Nucleation of superconductivity at a surface in a reversing magnetic field

The linearized Ginzburg–Landau operator H = −∂²/∂x² + (−i∂/∂y − A(x))² + V(x) acts in the continuum half-plane, with ∂ψ/∂x = 0 at x = 0. The field B = A′ is −0.5 for 0 < x < 0.5 and 1 for x > 0.5, and A(0) = 0. V is −0.5 for 0 < x < 0.5, and otherwise 0. Enclose E, the bottom of the spectrum.

Bounds are rounded outwards (lower ones down, upper ones up), and the least values of G and the parabolas' minima are rounded down. Gaps come from the printed numbers.

Here A = −½x and x − 0.75 in turn. For ψ = e^(iky)f(x), the potential for f is (A − k)² + V, with lowest level E(k).

From above, take f = 55 − 12x − 4x² on 0 < x < 2.5, and 0 elsewhere.
x | ∫f² | ∫f′² | ∫Af² | ∫A²f²
0 to 0.5 | 40103/30 | 296/3 | −38297/240 | 87221/3360
0.5 to 2.5 | 27136/15 | 3584/3 | 2688/5 | 47968/105
The best k is ⟨A⟩ ≈ 0.1202, with energy 0.4111 + 0.1535 − 0.0144 − 0.2125 (the last from V), so E ≤ 0.338.

At k = 0.1, for any continuous F, expanding ∫(f′ + Ff)² ≥ 0 bounds E(k) by the least of G = F′ − F² + (A − 0.1)² + V.
x | F | G | least
0 to 0.25 | 0.72x | 0.23 + 0.1x − 0.2684x² | 0.230
0.25 to 0.5 | 0.72x | 0.23 + 0.1x − 0.2684x² | 0.212
0.5 to 0.75 | 0.14 + 0.44x | 1.1429 − 1.8232x + 0.8064x² | 0.229
0.75 to 1 | 0.05 + 0.56x | 1.28 − 1.756x + 0.6864x² | 0.210
1 to 1.25 | −0.03 + 0.64x | 1.3616 − 1.6616x + 0.5904x² | 0.207
1.25 to 1.5 | −0.08 + 0.68x | 1.3961 − 1.5912x + 0.5376x² | 0.218
1.5 to 1.75 | −0.08 + 0.68x | 1.3961 − 1.5912x + 0.5376x² | 0.218
1.75 to 2 | −0.01 + 0.64x | 1.3624 − 1.6872x + 0.5904x² | 0.217
above 2 | −0.53 + 0.9x | 1.3416 − 0.746x + 0.19x² | 0.609
The boundary term has the right sign, as F(0) = 0 ≥ 0, so E(0.1) ≥ 0.207, against an uncertified estimate of 0.266.

Outside −2.75 ≤ k ≤ 2.5, |A − k| ≥ 2.5 for 0 ≤ x ≤ 0.5. Any zero of A − k then has 2.5 magnetic lengths of uniform field on each side. Cut out with Neumann ends, that oscillator starts above 0.98|B|, and the potential is higher everywhere else, so E(k) ≥ 0.98. In between, E(k) − k² is a minimum of functions linear in k, so it's concave and lies above its chords. Fine step potentials bound E(k) at each node:
k | E(k) ≥ | parabola below E back to the last node (rounded) | its minimum
−2.75 | 7.787 | – | –
−0.5 | 0.584 | k² + 0.0487k + 0.3583 | 0.584 at −0.5
0.1 | 0.265 | k² − 0.1317k + 0.2682 | 0.263 at 0.07
0.3 | 0.290 | k² − 0.2750k + 0.2825 | 0.263 at 0.14
1 | 0.712 | k² − 0.6971k + 0.4091 | 0.287 at 0.35
2.5 | 0.999 | k² − 3.3087k + 3.0207 | 0.283 at 1.65
The weakest stretch, 0.1 to 0.3, gives E ≥ 0.263.

Finite elements at k = 0.117 give E ≤ 0.265381. Adding nodes where the bound is weakest, with each E(k) bounded to five places:
nodes | weakest k | lower | gap/max abs(B) | seconds
2 | 0.52 | −3.0 | 3.3 | 0.5
4 | 0.30 | 0.224 | 0.041 | 0.8
7 | 0.07 | 0.26443 | 9.5e-4 | 1
9 | 0.12 | 0.265331 | 5.0e-5 | 2
With 9 nodes, the parabolas stay above the unrounded upper bound outside [0.1, 0.14], so any minimizing k lies there.

At k = 0.117, ⟨x⟩ ≈ 0.70, ⟨(A − k)²⟩ ≈ 0.154 and E″ ≈ 1.6, and the regions hold 0.4325 and 0.5675 of the state (uncertified). The band dips at least 0.734 below the bulk Landau level 1.